Spin conditions in density-matrix bounds: PCP with C–P1 at 3.3 Å, (8e, 8o)

The model geometry, chosen for the triplet, is linear, with these bond lengths in Å: each C–P 1.63. From there C–P1 is set to 3.3 Å, the pieces moving rigidly. H is the Coulomb Hamiltonian of 8 electrons in the 8 natural orbitals of a CASSCF/cc-pVDZ solution, averaged equally over ³A₂ and ¹A₂, with 14 inner orbitals (10 a₁, 2 b₁, 2 b₂) kept full. This finite model is defined by its integrals in double precision, and its lower bounds say nothing about the continuum.

Orbitals (C2v labels; main atomic weights):
1 (b₁), 2 (b₂): π(C–P2); P2 3p 52%, C 2p 47%
3 (a₁): σ(C–P1); P1 3p 46%, C 2p 36%
4 (b₁), 5 (b₂): P1 3pπ
6 (a₁): σ*(C–P1); P1 3p 54%, C 2p 29%
7 (b₁), 8 (b₂): π*(C–P2); C 2p 52%, P2 3p 48%

The determinant Φ with occupations |22211000⟩ and unpaired spins up lies at −719.0480 hartree. E is H's lowest triplet eigenvalue, in millihartree (mEh) from there, and −E will be called the correlation energy. How much does each way of imposing the spin tighten the lower bound, and can the bounds order the triplet and the singlet of this H?

Energy bounds are rounded outwards (lower ones down, upper ones up). The gaps and percentages that follow come from the printed numbers.

⟨H⟩ is linear in the one- and two-electron density matrices (the moments), so its minimum under conditions that every state obeys is a lower bound, here certified in interval arithmetic. The minimizing moments are called the optimum. With annihilators a, occupations n = a†a and their total N, ⟨B†B⟩ ≥ 0 for any linear combination B of monomials aa (D), a†a† (Q) or a†a (G). For aaa (T1) or a†aa (T2), the three-electron terms cancel in ⟨B†B + BB†⟩ ≥ 0. T2′ is ⟨B†B + CC†⟩ ≥ 0, where C is of type a†aa and B adds single annihilators to it.

Full CI (604 ³A₂ functions) gives a state Ψ with the leading weights |22211000⟩ 0.509, |22111100⟩ 0.175, |22011200⟩ 0.164, |21111101⟩ 0.021, |12111110⟩ 0.021, |02211020⟩ 0.019 and occupations 1.865, 1.865, 1.384, 1.000, 1.000, 0.616, 0.135, 0.135. With such a weight, Φ may lie well above the Hartree–Fock determinant, which would make relative gaps look smaller. Ψ proves E ≤ −199.115 and is numerically exact, so a lower bound's gap to that is its own slack. The lowest singlet (¹A₁, led by |22220000⟩ 0.328, |22202000⟩ 0.328) is at most −135.672, the lowest quintet (⁵A₂, led by |22111100⟩ 0.834, |02111120⟩ 0.033) is at most −185.5 and the lowest septet (⁷A₂, led by |12111110⟩ 0.453, |21111101⟩ 0.453) is at most −79.2.

With only ⟨X(N − 8)⟩ = 0, for X = 1 or a†a, every spin is admitted. ⟨X(S_z − 1)⟩ = 0 admits every S ≥ 1. ⟨S²⟩ = 2 on spin-averaged moments admits mixtures, such as 2/3 singlet and 1/3 quintet (2/3×0 + 1/3×6 = 2). Those trial states give 2/3×(−135.672) + 1/3×(−185.5) ≈ −152.3, which is above E, so this mixture does no harm. One can also fix ⟨S²⟩ together with any S_z of the triplet. In the top component, S_z = 1, which is Ψ's and has 5 ↑ and 3 ↓ electrons, ⟨S₋S₊⟩ = 2 − 1×2 = 0, so ⟨XS₊⟩ = 0 as well.

Lower bounds on E, with gaps over the correlation energy (– was not run):
imposed | moments | DQG | DQG+T1 | DQG+T1+T2′ | seconds | ⟨S²⟩ at DQG
no spin | 337 | −219.09 (10%) | −207.43 (4.2%) | −201.32 (1.1%) | 0.09/0.2/1.4 | 1.72
S², averaged | 337 | −218.96 (10%) | −206.23 (3.6%) | −201.31 (1.1%) | 0.08/0.2/1.4 | 2.00
S_z = 1 alone | 840 | −214.32 (7.6%) | −204.69 (2.8%) | – | 0.6/1.0 | 2.24
S², S_z = 0 | 840 | −218.85 (9.9%) | −205.56 (3.2%) | – | 0.4/0.8 | 2.00
S², S_z = 1, S₊ | 840 | −213.59 (7.3%) | −204.48 (2.7%) | −200.818 (0.86%) | 0.5/1/6.9 | 2.00

The top component closes 27% of the averaged DQG gap.

With S_z = 1 alone, the DQG optimum breaks ⟨XS₊⟩ = 0 for X = a†₄↓a₄↑.
term of XS₊ | Ψ | that optimum
a†₁↑a†₄↓a₄↑a₁↓ | −0.003 | −0.001
a†₂↑a†₄↓a₄↑a₂↓ | −0.003 | −0.001
a†₃↑a†₄↓a₄↑a₃↓ | −0.047 | −0.030
n₄↓ − n₄↑n₄↓ | 0.052 | 0.089
a†₄↓a†₅↑a₅↓a₄↑ | 0.052 | 0.089
a†₄↓a†₆↑a₆↓a₄↑ | −0.044 | −0.029
a†₄↓a†₇↑a₇↓a₄↑ | −0.004 | −0.001
a†₄↓a†₈↑a₈↓a₄↑ | −0.004 | −0.001
sum | −0.001 (0 before rounding) | 0.115

Even in the top component, the DQG optimum violates T1, for example on orbitals 1 [π(C–P2)], 3 [σ(C–P1)], 6 [σ*(C–P1)] and 7 [π*(C–P2)]. Take B₁ = a₇↓a₇↑a₆↑ and B₂ = a₇↑a₃↓a₁↑ (braces are anticommutators).
rounded mean of | Ψ | DQG
{B₁†, B₁} = n₆↑n₇↑n₇↓ + (1−n₆↑)(1−n₇↑)(1−n₇↓) = 1 − n₆↑ − n₇↑ − n₇↓ + n₆↑n₇↑ + n₆↑n₇↓ + n₇↑n₇↓ | 0.594 | 0.611
{B₂†, B₂} = n₁↑n₃↓n₇↑ + (1−n₁↑)(1−n₃↓)(1−n₇↑) | 0.019 | −0.001
{B₁†, B₂} = −[n₇↑ + (1−n₇↑)]a†₆↑a†₇↓a₃↓a₁↑ = −a†₆↑a†₇↓a₃↓a₁↑ | 0.087 | 0.101
The last column's −0.001 for B₂ is already impossible, and the cross term makes it worse. For B = B₁ − 4B₂, ⟨B†B + BB†⟩ = 0.611 − 16×0.001 − 8×0.101 = −0.213, against 0.202 in Ψ. Alone, this 2×2 block gives E ≥ −213.54, closing 0.3% of the gap.

There too, the DQG optimum violates T2, for example on orbitals 1, 2 [π(C–P2)] and 7, 8 [π*(C–P2)]. Take B₁ = a†₁↑a₂↓a₂↑ and B₂ = a†₇↓a₈↓a₂↓.
rounded mean of | Ψ | DQG
{B₁†, B₁} = (1−n₁↑)n₂↑n₂↓ + n₁↑(1−n₂↑)(1−n₂↓) = n₁↑ − n₁↑n₂↑ − n₁↑n₂↓ + n₂↑n₂↓ | 0.081 | 0.114
{B₂†, B₂} = n₂↓(1−n₇↓)n₈↓ + (1−n₂↓)n₇↓(1−n₈↓) | 0.018 | 0.003
{B₁†, B₂} = −[n₂↓ + (1−n₂↓)]a†₂↑a†₇↓a₈↓a₁↑ = −a†₂↑a†₇↓a₈↓a₁↑ | 0.031 | 0.039
In the last column the cross term's size exceeds the Cauchy–Schwarz limit √(0.114×0.003) = 0.018. For B = B₁ − 2B₂, ⟨B†B + BB†⟩ = 0.114 + 4×0.003 − 4×0.039 = −0.030, against 0.029 in Ψ. Alone, this 2×2 block gives E ≥ −213.52, closing 0.5% of the gap.

With averaged moments, the DQG optimum violates T1, for example on orbitals 3 [σ(C–P1)] and 6 [σ*(C–P1)]. For B = a₆↓a₆↑a₃↑, {B†, B} = n₃↑n₆↑n₆↓ + (1−n₃↑)(1−n₆↑)(1−n₆↓) = 1 − n₃↑ − n₆↑ − n₆↓ + n₃↑n₆↑ + n₃↑n₆↓ + n₆↑n₆↓ has the rounded mean 0.000 in the averaged Ψ, but −0.026 in that optimum.

The singlet is bounded with averaged moments and ⟨S²⟩ = 0. With the top component's bounds and the two trial energies, that encloses its height above the triplet.
conditions | singlet ≥ | at least | at most
DQG | −160.2 | −160.2 − (−199.115) = 38.915 | −135.672 − (−213.59) = 77.918
DQG+T1 | −142.81 | −142.81 − (−199.115) = 56.305 | −135.672 − (−204.48) = 68.808
DQG+T1+T2′ | −138.91 | −138.91 − (−199.115) = 60.205 | −135.672 − (−200.818) = 65.146
DQG proves that the triplet is the lower of the two in these orbitals, and the last rung pins the splitting to a width of 4.941, or 7.8% of the trial energies' difference.